Temple's bound for H₅⁴⁺ as a square pyramid

Nuclei 1–4 (charge 1) are at height z = 0, 2.8 from the z axis, at azimuths 0°, 90°, 180° and 270°; nucleus 5 (charge 1) is at (0,0,4). They are held fixed. An electron in ℝ³, at distances r₁, …, r₅ from them, has H = −½Δ − 1/r₁ − … − 1/r₅ in atomic units. We enclose its ground energy E from a trial function's mean ⟨H⟩ and variance σ².

Bounds are rounded outwards (lower ones down, upper ones up), and gaps come from the printed numbers. Each basis's ⟨H⟩ and Eckart's numerator are rounded up, and ρ and Eckart's denominator down.

The point group C₄v makes the sites within {1–4} equivalent. The distances, which the sums use unrounded, are
site | to 1 | to 2 | to 3 | to 4 | to 5 | others' charge/distance, summed | ⟨H⟩ in its 1s orbital
1 | 0 | 3.96 | 5.6 | 3.96 | 4.88 | 0.888 | −1.39
5 | 4.88 | 4.88 | 4.88 | 4.88 | 0 | 0.819 | −1.32

The ground state has no node, so the group leaves it unchanged, and all trial functions below are invariant too. If ρ is at most the next level of that symmetry, then ⟨(H−E)(H−ρ)⟩ ≥ 0, so E ≥ ⟨H⟩ − σ²/(ρ − ⟨H⟩) once ⟨H⟩ < ρ. Birman–Schwinger with N Sturmian shells on each of the 5 sites and a bounded tail certifies these floors under the first three such levels:
N | lowest | second | third | time
2 | −2.73 | −2.73 | −1.76 | 10 ms
4 | −1.71 | −1.64 | −1.23 | 10 ms
6 | −1.57 | −1.40 | −1.05 | 20 ms
8 | −1.55 | −1.36 | −1.01 | 50 ms
12 | −1.54 | −1.34 | −0.991 | 0.2 s
18 | −1.534 | −1.328 | −0.9867 | 4.3 s
So take ρ = −1.33.

As a first trial function u, add up
10e^(−0.3rᵢ²) + 9e^(−2rᵢ²) for i = 1–4;
4e^(−0.3r₅²) + 4e^(−2r₅²).
With T = −½Δ and V = T − H, normalized u has ⟨T⟩ = 0.464, ⟨V⟩ = 1.924, ‖Tu‖² = 0.832, 2⟨Tu,Vu⟩ = 2.928 and ⟨V²⟩ = 4.534. So ⟨H⟩ is in [−1.460, −1.459] and σ² = ‖Hu‖² − ⟨H⟩² ≈ 0.832 − 2.928 + 4.534 − 2.132, from unrounded integrals, is at most 0.306, which gives E ≥ −1.460 − 0.306/0.129 ≥ −3.84.

Now give each site Gaussians with exponents 0.015×2.5ʲ, j = 0–31 for s, 1–10 for p, 1–6 for d and 2–4 for f, and keep their combinations of that symmetry; the interval integrals take 3.3 s. Temple uses the Ritz vector, and Lehmann's bound is Temple's maximized over the basis, which grows in j or in angular momentum, whichever gives the smaller σ². The split is the percentage of σ² within 0.15 of a site, from 0.15 to 1.5, and beyond 1.5 (uncertified).
basis | size | ⟨H⟩ | σ² ≤ | split | Temple | Lehmann | its gap/(−E)
s, j≤3 | 8 | −1.433 | 0.207 | 32/49/19 | −3.45 | −3.27 | 120%
sp, j≤3 | 17 | −1.486 | 0.158 | 38/51/11 | −2.50 | −2.29 | 52%
sp, j≤6 | 32 | −1.526 | 0.149 | 84/13/3 | −2.29 | −2.04 | 34%
sp, j≤10 | 52 | −1.528 | 0.0365 | 85/3/12 | −1.72 | −1.69 | 11%
sp, j≤15 | 62 | −1.5280 | 0.00881 | 37/12/51 | −1.573 | −1.566 | 2.5%
spd, j≤15 | 86 | −1.5320 | 0.00360 | 87/2/11 | −1.550 | −1.549 | 1.1%
spd, j≤20 | 96 | −1.53207 | 0.000815 | 43/9/48 | −1.5362 | −1.5355 | 0.22%
spdf, j≤20 | 111 | −1.53229 | 0.000342 | 93/1/6 | −1.5340 | −1.5340 | 0.11%
spdf, j≤25 | 121 | −1.532290 | 5.56×10⁻⁵ | 59/4/37 | −1.53257 | −1.53256 | 0.018%
spdf, j≤31 | 133 | −1.532290 | 2.57×10⁻⁵ | 10/9/81 | −1.53242 | −1.53241 | 0.0078%
In the last row Temple's bound is 2.57×10⁻⁵/0.202 ≈ 0.00013 under ⟨H⟩, and beats the Sturmian floor −1.534.

Raising the top exponent from 1.4×10⁶ to 1.3×10⁸ divides σ² by 6.2 and lifts Temple's bound by 0.0014, while the unrounded ⟨H⟩ moves by less than 10⁻⁹. A missing cusp costs variance in proportion to (charge × ψ)² at the site. The best ψ has |ψ| = 0.22 at {1–4} and |ψ| = 0.11 at {5}, which, counting every site, predicts shares of 94% and 6%; within 0.15 of the sites, the row spdf, j≤20 has 94% and 6%.

Leaving out some of the 133 functions moves the two unrounded bounds as follows:
left out | ⟨H⟩ rises by | Lehmann falls by
j>10 | 7.9×10⁻⁶ | 0.12
exponents up to 0.0375 | 1.3×10⁻⁶ | 9.7×10⁻⁶
p | 0.0036 | 0.029
d | 0.0028 | 0.013
f | 0.00021 | 0.0015
those on {1–4} | 0.077 | 0.084
those on {5} | 0.0030 | 0.0015

The second level's floor from N = 4, −1.64, is under E itself and can't serve as ρ. With ρ = −1.4 from N = 6, Temple's last gap would be 0.00019 in place of 0.00013. Ignoring symmetry, ρ couldn't exceed the first excited level, about −1.388 (uncertified), which would widen the gap at least 1.4-fold. Lehmann's method with two levels under ρ = −0.987 gives E ≥ −1.53233. Its floor for the second level of this symmetry, with the second Ritz value, puts that level in [−1.325085, −1.325011], which is [0.20720, 0.20732] above E. By Eckart's inequality, at most (⟨H⟩ − E)/(ρ − E) ≤ 4.0×10⁻⁵/0.202 ≤ 0.00020 of the last Ritz vector's squared norm lies outside the true state. Altogether −1.53233 ≤ E ≤ −1.53229.